Ground-state bootstrap of a soft mode with three components

On the whole of ℝ³, with ħ = 1, H = ½(p_x² + p_y² + p_z²) + V and
  V = (x² + y² + z²) + 0.1(x² + y² + z²)² − 0.25(x²y² + x²z² + y²z²) + 2x² + 0.25xyz.
Bound the ground energy E₀ on both sides.

Bounds, including derived ones, are rounded outwards (lower ones down, upper ones up). Widths and growth factors come from the printed numbers, and keep two significant digits.

Expanded, V = 0.1x⁴ − 0.05x²y² − 0.05x²z² + 0.1y⁴ − 0.05y²z² + 0.1z⁴ + 0.25xyz + 3x² + y² + z². The ground state is invariant under (y, z) → (−y, −z), (x, z) → (−x, −z) and (y, z) → (z, y). The partial derivatives of V are
  V_x = 0.4x³ − 0.1xy² − 0.1xz² + 0.25yz + 6x
  V_y = −0.1x²y + 0.4y³ − 0.1yz² + 0.25xz + 2y
  V_z = −0.1x²z − 0.1y²z + 0.4z³ + 0.25xy + 2z
Stationarity, ⟨[H, O]⟩ = 0, gives
  O = xp_x: ⟨p_x²⟩ = 0.4⟨x⁴⟩ − 0.1⟨x²y²⟩ − 0.1⟨x²z²⟩ + 0.25⟨xyz⟩ + 6⟨x²⟩
  O = yp_y: ⟨p_y²⟩ = −0.1⟨x²y²⟩ + 0.4⟨y⁴⟩ − 0.1⟨y²z²⟩ + 0.25⟨xyz⟩ + 2⟨y²⟩
So E₀ = ⟨ε⟩, with ε = 0.3x⁴ − 0.15x²y² − 0.15x²z² + 0.3y⁴ − 0.15y²z² + 0.3z⁴ + 0.625xyz + 6x² + 2y² + 2z².

Every state has ⟨O†O⟩ ≥ 0, and the ground state also has ⟨O†[H, O]⟩ ≥ 0, as O cannot lower its energy. For O = ∂_x + W, with a polynomial W, these are ⟨P⟩ ≥ 0 and ⟨N⟩ ≥ 0, where
  P = xV_x + W² − W_x, N = ½V_xx − 2WV_x + 0.5|∇W|², and likewise in the other variables.

From below:
  O = ∂_x + 2.5x + 0.05yz: P₁ = 0.4x⁴ − 0.1x²y² − 0.1x²z² + 0.0025y²z² + 0.5xyz + 12.25x² − 2.5
  O = ∂_y + 1.4y + 0.05xz: P₂ = −0.1x²y² + 0.0025x²z² + 0.4y⁴ − 0.1y²z² + 0.39xyz + 3.96y² − 1.4
  O = ∂_z + 1.4z + 0.05xy: P₃ = 0.0025x²y² − 0.1x²z² − 0.1y²z² + 0.4z⁴ + 0.39xyz + 3.96z² − 1.4
  ε − 0.49P₁ − 0.51P₂ − 0.51P₃ = 0.104x⁴ − 0.051275x²y² − 0.051275x²z² + 0.096y⁴ − 0.049225y²z² + 0.096z⁴ − 0.0178xyz − 0.0025x² − 0.0196y² − 0.0196z² + 2.653
This equals 2.646 + Σ vᵀGv, where the positive pivots of G's Gaussian elimination show that it is a sum of squares:
  v = (z², y², x², 1), G = [0.096, −0.0346125, −0.0256375, −0.0098; −0.0346125, 0.096, −0.0256375, −0.0098; −0.0256375, −0.0256375, 0.104, −0.00425; −0.0098, −0.0098, −0.00425, 0.007], pivots ≈ 0.096, 0.084, 0.083, 0.0020
  v = (yz, x), G = [0.02, −0.0089; −0.0089, 0.006], pivots ≈ 0.020, 0.0020
Hence E₀ ≥ 2.646.

From above:
  O = ∂_x + 2.5x: N₄ = −2x⁴ + 0.5x²y² + 0.5x²z² − 1.25xyz − 29.4x² − 0.05y² − 0.05z² + 6.125
  O = ∂_y + 1.6y: N₅ = 0.32x²y² − 1.28y⁴ + 0.32y²z² − 0.8xyz − 0.05x² − 5.8y² − 0.05z² + 2.28
  O = ∂_z + 1.6z: N₆ = 0.32x²z² + 0.32y²z² − 1.28z⁴ − 0.8xyz − 0.05x² − 0.05y² − 5.8z² + 2.28
  −ε − 0.205N₄ − 0.336N₅ − 0.336N₆ = 0.11x⁴ − 0.06002x²y² − 0.06002x²z² + 0.13008y⁴ − 0.06504y²z² + 0.13008z⁴ + 0.16885xyz + 0.0606x² − 0.02415y² − 0.02415z² − 2.787785
This equals −2.803 + Σ vᵀGv:
  v = (z², y², x², 1), G = [0.13008, −0.08352, −0.03001, −0.012075; −0.08352, 0.13008, −0.03001, −0.012075; −0.03001, −0.03001, 0.11, −0.00525; −0.012075, −0.012075, −0.00525, 0.015215], pivots ≈ 0.13, 0.076, 0.071, 0.0029
  v = (yz, x), G = [0.102, 0.084425; 0.084425, 0.0711], pivots ≈ 0.10, 0.0012
Hence E₀ ≤ 2.803.

Give weight 1 to x, y and z and weight 2 to each momentum. Both conditions, for all O up to a total weight, and stationarity, for products of two such O, form a semidefinite program in the moments. Its least and greatest ⟨H⟩ bound E₀, and its duals are checked exactly. The width between the bounds is relative to the zero-point energy, E₀ − min V ≈ 2.71.

constraints | free moments | lower | upper | width | seconds
⟨V⟩ with position moments only | 7 | −0.0001 | none | — | 0.03
weight 2, without ⟨O†[H, O]⟩ ≥ 0 | 7 | 2.654 | none | — | 0.04
weight 2 (13 operators) | 9 | 2.654 | 2.775 | 0.045 | 0.07
weight 3 (32 operators) | 23 | 2.706609 | 2.70786 | 4.6×10⁻⁴ | 0.2
weight 4 (71 operators) | 44 | 2.70665058 | 2.7066530 | 8.9×10⁻⁷ | 0.7
weight 5 (140 operators) | 85 | 2.70665064 | 2.70665065 | 3.7×10⁻⁹ | 3

Trial states give E₀ ≤ 2.70693 (Hartree product) and E₀ ≤ 2.70665065 (24 oscillator states a variable). The bootstrap's upper bound passes the first at weight 4.

With constraints left out at weight 3, each bound's distance from the opposite end of the best interval, [2.70665064, 2.70665065], grows by the factor in brackets:

restriction | lower | upper
momenta appear in no product | 2.70627 (×9.1) | 2.771 (×53)
no O above weight 2 mixes variables | 2.70572 (×22) | 2.7095 (×2.4)
⟨O†O⟩ only to weight 2 | 2.654 (×1300) | 2.775 (×57)
no O of weight 3 acts on x | 2.6976 (×220) | 2.718 (×9.4)
no O of weight 3 acts on y or z | 2.662 (×1100) | 2.763 (×47)

The same constraints bound other means. The further columns are uncertified.

mean of | certified at weight 3 | a loose optimum at weight 2, without ⟨O†[H, O]⟩ ≥ 0 | Hartree product state
x² | [0.20125, 0.20132] | 0.2040 | 0.20
y² | [0.32704, 0.32791] | 0.35 | 0.33
x²y² | [0.0660, 0.0672] | 0.071 | 0.066
y²z² | [0.1077, 0.1113] | 0.12 | 0.11
x⁴ | [0.12076, 0.12168] | 0.04161 | 0.12
p_x² | [1.24229, 1.24244] | 1.23 | 1.24

The loose optimum has ⟨x⁴⟩/⟨x²⟩² = 1.00, as if |x| took a single value, while the true ratio is in [2.979, 3.005]. The covariance of x² and y² is in [−0.0001, 0.0014], which leaves its sign open. The harmonic approximation min V + ½Σω, with min V ≈ 0 and ω ≈ 1.414, 1.414, 2.449, gives 2.6385, which is provably too low.